Exactly solvable pieces for the SU(3) Heisenberg model on the bilayer checkerboard lattice, J = (2/3, 1, 1)

SU(3) spins, each with three colours, sit on the infinite bilayer checkerboard lattice. Its 2D cell has four sites (A1 to A4), and A2(−1,0) is A2 shifted by (−1,0) cells. Each cell's 14 bonds form three symmetry classes:
class 1, J₁ = 2/3: A1–A2, A1–A2(−1,0), A1–A2(0,1), A1–A2(−1,1), A3–A4, A3–A4(1,0), A3–A4(0,−1), A3–A4(1,−1) (in a layer, making separate nets)
class 2, J₂ = 1: A1–A1(0,1), A2–A2(1,0), A3–A3(1,0), A4–A4(0,1) (in a layer, making chains)
class 3, J₃ = 1: A1–A4, A2–A3 (rungs, making dimers)
H = Σ J Pᵢⱼ counts each bond once, and Pᵢⱼ swaps two sites' colours. Bound the ground-state energy per site, e.

Decimal bounds are rounded outwards (lower ones down, upper ones up). Gaps and percentages come from the printed numbers.

Let pₖ be the mean of ⟨P⟩ over class k. The classes have 2, 1 and 1/2 bonds per site, so e = (4/3)p₁ + p₂ + (1/2)p₃. An operator inequality on a small piece, averaged over its symmetry copies, constrains p₁, p₂ and p₃ in any state. Minimizing e under such constraints gives a lower bound. A piece's sites are numbered as listed. The sum C of all swaps within a set equals Σ (column − row) over the boxes of its Young diagram, which has at most three rows, and subsets' diagrams combine by the Littlewood–Richardson rule. Diagrams are given by row lengths, in the order of the C terms.

Single bonds allow −1 ≤ p₁, p₂, p₃ ≤ 1, so e ≥ −17/6, with the optimum p = (−1, −1, −1).

Stars.
(a) On the four-arm star {A1, A2, A4, A1(0,1), A1(0,−1)}, P₁₂+P₁₃+P₁₄+P₁₅ = C(1…5) − C(2…5) has minimum −2, at [2,2,1] [2,2] (C = −2, 0) and [3,1,1] [3,1] (C = 0, 2), and next −1, at [4,1] [4] (C = 5, 6). Its bonds 1–2 (class 1), 1–4, 1–5 (class 2) and 1–3 (class 3) give p₁ + 2p₂ + p₃ ≥ −2, which the last optimum's −4 violates.
(b) On the seven-arm star {A1, A2, A4, A1(0,1), A1(0,−1), A2(−1,0), A2(0,1), A2(−1,1)}, P₁₂+P₁₃+P₁₄+P₁₅+P₁₆+P₁₇+P₁₈ = C(1…8) − C(2…8) has minimum −2, at [4,3,1] [4,3] (C = 4, 6), [5,2,1] [5,2] (C = 7, 9) and [6,1,1] [6,1] (C = 12, 14), and next −1. Its bonds 1–2, 1–6, 1–7, 1–8 (class 1), 1–4, 1–5 (class 2) and 1–3 (class 3) give 4p₁ + 2p₂ + p₃ ≥ −2, which the last optimum's −7 violates.
By (a) and (b), e = (2/9)(p₁ + 2p₂ + p₃) + (5/18)(4p₁ + 2p₂ + p₃) ≥ −4/9 − 5/9 = −1, now at p = (0, −1, 0).

Simplices gain nothing, as p = (0, −1, 0) still satisfies the one inequality kept for these pieces: 4p₁ + 2p₂ ≥ −2, from equal weights on the tetrahedron {A1, A2, A1(0,−1), A2(−1,0)}.

Complete multipartite pieces gain nothing, as p = (0, −1, 0) still satisfies all 4 inequalities kept for these pieces, which aren't listed here.

Pieces with weighted inner bonds.
(c) On the 5-site piece {A1, A1(0,1), A2, A1(0,−1), A2(−1,0)}, 3(P₁₂+P₁₃+P₁₄+P₁₅) + 2(P₃₄+P₃₅+P₄₅) = 3C(1…5) − 3C(2…5) + 2C(3…5) has minimum −6, at [2,2,1] [2,1,1] [1³] (C = −2, −2, −3), [2,2,1] [2,2] [2,1] (C = −2, 0, 0) and [3,1,1] [3,1] [2,1] (C = 0, 2, 0), and next 0. Its bonds 1–3, 1–5, 3–4, 4–5 (class 1) and 1–2, 1–4, 3–5 (class 2), counted with their weights, give 10p₁ + 8p₂ ≥ −6, which the last optimum's −8 violates.
(d) On the 8-site piece {A1, A4, A2, A1(0,−1), A2(−1,0), A1(0,1), A2(0,1), A2(−1,1)}, 3(P₁₂+P₁₃+P₁₄+P₁₅+P₁₆+P₁₇+P₁₈) + P₃₄+P₃₅+P₄₅+P₆₇+P₆₈+P₇₈ = 3C(1…8) − 3C(2…8) + C(6…8) + C(3…5) has minimum −6, at [3,3,2] [3,3,1] [2,1] [1³] (C = 0, 1, 0, −3), [4,2,2] [4,2,1] [2,1] [1³] (C = 2, 3, 0, −3), [4,3,1] [4,3] [2,1] [2,1] (C = 4, 6, 0, 0) and others, and next −3. Its eight class-1, four class-2 and one class-3 bonds, counted with their weights, give 16p₁ + 8p₂ + 3p₃ ≥ −6, which the last optimum's −8 violates.
The new optimum also rests on a piece of an earlier kind.
(e) On the square {A1, A4(0,1), A4, A1(0,1)} (opposite corners first), P₁₃+P₁₄+P₂₃+P₂₄ = C(1…4) − C(3,4) − C(1,2) has minimum −2, at [2,1,1] [2] [1,1] (C = −2, 1, −1) and [2,2] [2] [2] (C = 0, 1, 1), up to swapping like groups of sites, and next 0, for example at [2,1,1] [1,1] [1,1] (C = −2, −1, −1). Its bonds 1–4, 2–3 (class 2) and 1–3, 2–4 (class 3) give 2p₂ + 2p₃ ≥ −2, which the last optimum's −2 just meets.
By (e), (c) and (d), e = (11/78)(2p₂ + 2p₃) + (2/117)(10p₁ + 8p₂) + (17/234)(16p₁ + 8p₂ + 3p₃) ≥ −11/39 − 4/39 − 17/39 = −32/39, now at p = (1/13, −11/13, −2/13).

Trial states give upper bounds.
A group of n sites, antisymmetrized in n colours, has P = −1 inside. Between groups of n and m sites with s colours in common, ⟨P⟩ = s/(nm).
Colour {A1, A1(0,−1)} with 1,2, {A2, A3} with 2,3, {A4, A4(0,−1)} with 1,3, {A1(0,1), A4(0,1)} with 2,3, {A2(0,1), A2(−1,1)} with 1,3 and {A3(0,1), A3(−1,1)} with 1,2, and repeat by (1,1) and (1,−2). Then p₁ = (22 × 1/4 + 2 × 1/2)/24 = 13/48, p₂ = (4 × (−1) + 8 × 1/4)/12 = −1/6 and p₃ = (2 × (−1) + 4 × 1/4)/6 = −1/6, so e ≤ 1/9 < 0.1112.
Colour {A1, A1(0,1), A2(0,1)} with 1,2,3, {A2, A1(1,0), A2(1,0)} with 1,2,3, {A3, A3(−1,0), A4(0,−1)} with 1,2,3 and {A4, A4(0,1), A3(−1,1)} with 1,2,3, and repeat by (1,1) and (1,−2). Then p₁ = (8 × (−1) + 16 × 1/3)/24 = −1/9, p₂ = (4 × (−1) + 8 × 1/3)/12 = −1/9 and p₃ = 1/3, so e ≤ −5/54 < −0.0925.
Random colours have e = 17/18, and the second state gains 28/27 on that.

Each row keeps the pieces above it, except in the last column. Gaps run from the exact fractions above to the −5/54 of the second state, relative to that gain.
pieces added | inequalities kept for these pieces (the strongest for each left side) | e ≥ | gap | e ≥ from these and single bonds
single bonds | 6 | −2.8334 | 264% | −2.8334
stars | 16 | −1.0000 | 88% | −1.0000
simplices | 1 | −1.0000 | 88% | −1.5000
complete multipartite pieces | 4 | −1.0000 | 88% | −1.4167
pieces with weighted inner bonds | 49 | −0.8206 | 70% | −1.0834
The last column also rests on:
  2p₁ + 2p₂ ≥ −2, from equal weights on the square {A1, A2, A1(0,−1), A2(−1,0)} (opposite corners first)
  2p₁ + 2p₃ ≥ −2, from equal weights on the square {A1, A3, A2, A4} (opposite corners first)
  for simplices, e = (1/3)p₂ + (1/2)p₃ + (1/3)(4p₁ + 2p₂) ≥ −1/3 − 1/2 − 2/3 = −3/2
  for complete multipartite pieces, e = (11/24)(2p₁ + 2p₂) + (5/24)(2p₁ + 2p₃) + (1/24)(2p₂ + 2p₃) ≥ −11/12 − 5/12 − 1/12 = −17/12
  for pieces with weighted inner bonds, e = (1/3)p₂ + (1/4)p₃ + (1/12)(16p₁ + 8p₂ + 3p₃) ≥ −1/3 − 1/4 − 1/2 = −13/12
Of the inequalities kept in all rows together, 62 aren't printed above, as no bound in the table needs them.

So −0.8206 ≤ e ≤ −0.0925. The second state leaves slack 22/9 in (e), 4 in (c) and 13/3 in (d). Multiplied by 11/78, 2/117 and 17/234, that is 47.4%, 9.4% and 43.2% of the gap of 511/702. With e ≤ −5/54, single bonds and the lettered inequalities force −0.931 ≤ p₁ ≤ 0.681.

Varying J₃ alone also uses:
  2p₁ + 2p₃ ≥ −2, as above
  16p₁ + 8p₂ ≥ −6, from weights 3 (1–2, 1–3, 1–4, 1–5, 1–6, 1–7) and 1 (2–3, 2–4, 3–4, 5–6, 5–7, 6–7) on the 7-site piece {A1, A2, A1(0,−1), A2(−1,0), A1(0,1), A2(0,1), A2(−1,1)}
The bound is then a broken line:
J₃ | optimal p | e ≥
0 to 1/12 | (0, −3/4, 0) | −3/4
1/12 to 7/6 | (1/13, −11/13, −2/13) | −29/39 − (1/13)J₃
7/6 to 2 | (−1/7, −1/7, −6/7) | −1/3 − (3/7)J₃